Exactly solvable pieces for the spin-1/2 Heisenberg model on a 1/4-depleted square lattice, J = (1, 1)

Spins 1/2 sit on an infinite square lattice with 1/4 of its sites removed. Its 2D cell has three sites (A1, A2, B), and A2(1,0) is A2 shifted by (1,0) cells. Each cell's four bonds form two symmetry classes:
class 1, J₁ = 1: A1–A2, A1–A2(1,0) (making chains)
class 2, J₂ = 1: A1–B(0,−1), A2–B (making three-site paths)
H = Σ J Sᵢ·Sⱼ counts each bond once, with ħ = 1. Bound the ground-state energy per site, e.

Decimal bounds are rounded outwards (lower ones down, upper ones up). Gaps and percentages come from the printed numbers.

Let cₖ be the mean of ⟨S·S⟩ over class k. The classes have 2/3 and 2/3 bonds per site, so e = (2/3)c₁ + (2/3)c₂. An operator inequality on a small piece, averaged over its symmetry copies, constrains c₁ and c₂ in any state. Minimizing e under such constraints gives a lower bound. A piece's sites are numbered as listed, and a sum of spins shares its letter with its quantum number.

Single bonds allow −3/4 ≤ c₁, c₂ ≤ 1/4, so e ≥ −1, with the optimum c = (−3/4, −3/4).

Stars.
(a) On the two-arm star {B, A2, A1(0,1)}, K = S₂+S₃ and T = S₁+K give S₁·K = (1/2)T(T+1) − (1/2)K(K+1) − 3/8, with minimum −1 at (K, T) = (1, 1/2) (next 0 at (0, 1/2), then 1/2 at (1, 3/2)). Its two bonds of class 2 give 2c₂ ≥ −1, which the last optimum's −3/2 violates.
(b) On the three-arm star {A1, A2, A2(1,0), B(0,−1)}, K = S₂+S₃+S₄ and T = S₁+K give S₁·K = (1/2)T(T+1) − (1/2)K(K+1) − 3/8, with minimum −5/4 at (K, T) = (3/2, 1) (next −3/4 at (1/2, 0), then 1/4 at (1/2, 1)). Its bonds 1–2, 1–3 (class 1) and 1–4 (class 2) give 2c₁ + c₂ ≥ −5/4, which the last optimum's −9/4 violates.
By (a) and (b), e = (1/6)(2c₂) + (1/3)(2c₁ + c₂) ≥ −1/6 − 5/12 = −7/12, now at c = (−3/8, −1/2).

Trial states give upper bounds.
Put A2 down and A1 and B up, reversing with each step along the second axis. Then 2 of 2 and 2 of 2 bonds are antiparallel, so c = (−1/4, −1/4) and e ≤ −1/3 < −0.3333.
On each antiparallel bond, with i up and j down, now apply exp(−2iθ SˣᵢSʸⱼ), and write s = sin θ, u = cos θ. These gates commute, and a partner of spin S shortens a site's mean spin by u^(2S). Summing 2S over a site's partners gives m = 3 (A1, A2) and 2 (B). With g = uᵐ⁻¹, a gated bond's ⟨S·S⟩ is multiplied by gᵢgⱼ + s(gᵢ + gⱼ):
  c₁ = −(1/4)u⁴ − (1/2)su²
  c₂ = −(1/4)u³ − (1/4)su − (1/4)su²
At s = 0.39, c ≈ (−0.3451, −0.3676) and e ≤ −0.4751.
Or isolate the bonds {A1, A2}, {B, A1(0,1)} and {A2(0,1), B(0,1)}, repeated by (1,1) and (1,−1). Rotation-averaged ground states make all other bonds vanish. So e ≤ (−3 × 3/4)/6 = −3/8 = −0.375.

Each row keeps the pieces above it, except in the last column. Gaps run from the exact fractions above to the −0.4751 of the gated state, relative to its magnitude.
pieces added | inequalities kept for these pieces (the strongest for each left side) | e ≥ | gap | e ≥ from these and single bonds
single bonds | 4 | −1.0000 | 110% | −1.0000
stars | 4 | −0.5834 | 23% | −0.5834
Of the inequalities kept in all rows together, two aren't printed above, as no bound in the table needs them.

So −0.5834 ≤ e ≤ −0.4751. The gated state leaves slack 0.2648 in (a) and 0.1922 in (b). Multiplied by 1/6 and 1/3, that is 41% and 59% of the gap of 0.1083. With e ≤ −0.4751, the inequalities above force −0.538 ≤ c₁ ≤ −0.212; −0.500 ≤ c₂ ≤ −0.175.

Varying J₂ alone also uses:
  2c₁ ≥ −1, from equal weights on the two-arm star {A1, A2, A2(1,0)}
The bound is then a broken line:
J₂ | optimal c | e ≥
0 to 1/2 | (−1/2, −1/4) | −1/3 − (1/6)J₂
1/2 to 2 | (−3/8, −1/2) | −1/4 − (1/3)J₂